30 electrons in a two-dimensional parabolic dot

N = 30 electrons have H = Σ½(pᵢ² + rᵢ²) + ΣV(rᵢⱼ) on ℝ², in oscillator units, with V = 0.25/r for each of 435 pair distances r. The ratio of the oscillator length to the effective Bohr radius is thus 0.25. E is the ground-state energy.

Bounds are rounded outwards (lower ones down, upper ones up), and the constants in the Onsager bound in the safe direction. Gaps come from the printed numbers.

Filling shells gives 2 × 1 + 4 × 2 + 6 × 3 + 8 × 4 + 10 × 5 = 110 for V = 0, of which 109 is internal. Keeping fractions x of the internal kinetic energy and y of the trap leaves 109√(xy).

Tangent: convexity in r² gives 1/r ≥ 3/(2 × 3) − r²/(2 × 3³). Over 435 pairs that uses 30 × 0.25/3³ = 0.27778 of the trap, so E ≥ 1 + 109√0.72222 + 163.125/3, at least 148.00.

Pairs: give them 0.02 of the kinetic energy and 0.3 of the trap, as 0.04p²/30 + 0.3r²/60 + 0.25/r each. Its levels are certified to be at least 0.1327 if even and 0.1328 if odd, and the Young diagram [2¹⁵] allows the most even pairs, (435 − 195)/2 = 120. So E ≥ 1 + 109√(0.98 × 0.7) + 120 × 0.1327 + 315 × 0.1328 ≥ 149.03. Giving them everything, as Hall and Post do, yields 114.82.

Onsager: centre a countercharge 30 on the centre of mass, ρ = 0, with surface density ∝ √(3.8² − ρ²). In the plane its potential is at least 22.5π(1 − ρ²/28.88)/3.8, and its self-energy is 270π/3.8. Spreading each electron on a sphere of radius 3.8/√90 costs at most √90/3.8. As field energy is positive, ΣV + 0.32205 × ½Σρᵢ² ≥ 0.25 × (334.827 − 74.897) up to rounding, so E ≥ 1 + 109√0.67795 + 64.982, at least 155.73.

From above, take the closed-shell determinant at internal frequency Ω. By relative quanta q, with 1/r in units of √(πΩ/2):
q | pairs | ⟨1/r⟩ | product
0 | 4215/128 | 1 | 32.930
1 | 495/4 | 1/2 | 61.875
2 | 675/16 | 1/2 | 21.094
3 | 1755/16 | 3/8 | 41.133
4 | 1875/64 | 3/8 | 10.986
5 | 495/8 | 5/16 | 19.336
6 | 105/8 | 5/16 | 4.102
7 | 315/16 | 35/128 | 5.383
8 | 315/128 | 35/128 | 0.673
The sum is 197.512, so the energy is 1 + 54.5(Ω + 1/Ω) + 61.886√Ω, and Ω = 0.78 gives E ≤ 168.04.

Relative to the shift 168.04 − 110, the gaps are 35% for the tangent, 33% for pairs and 21% for Onsager, so 155.73 ≤ E ≤ 168.04.

For other N:
N | free | tangent point | tangent bound | radius | Onsager | Ω | upper
15 | 40 | 2.5 | 50.74 | 3.3 | 51.34 | 0.82 | 56.32
29 | 105 | 2.95 | 140.70 | 3.75 | 147.74 | 0.78 | 159.53
31 | 116 | 3 | 156.22 | 3.8 | 164.64 | 0.78 | 177.50
60 | 312 | 3.6 | 441.54 | 4.45 | 482.38 | 0.74 | 512.14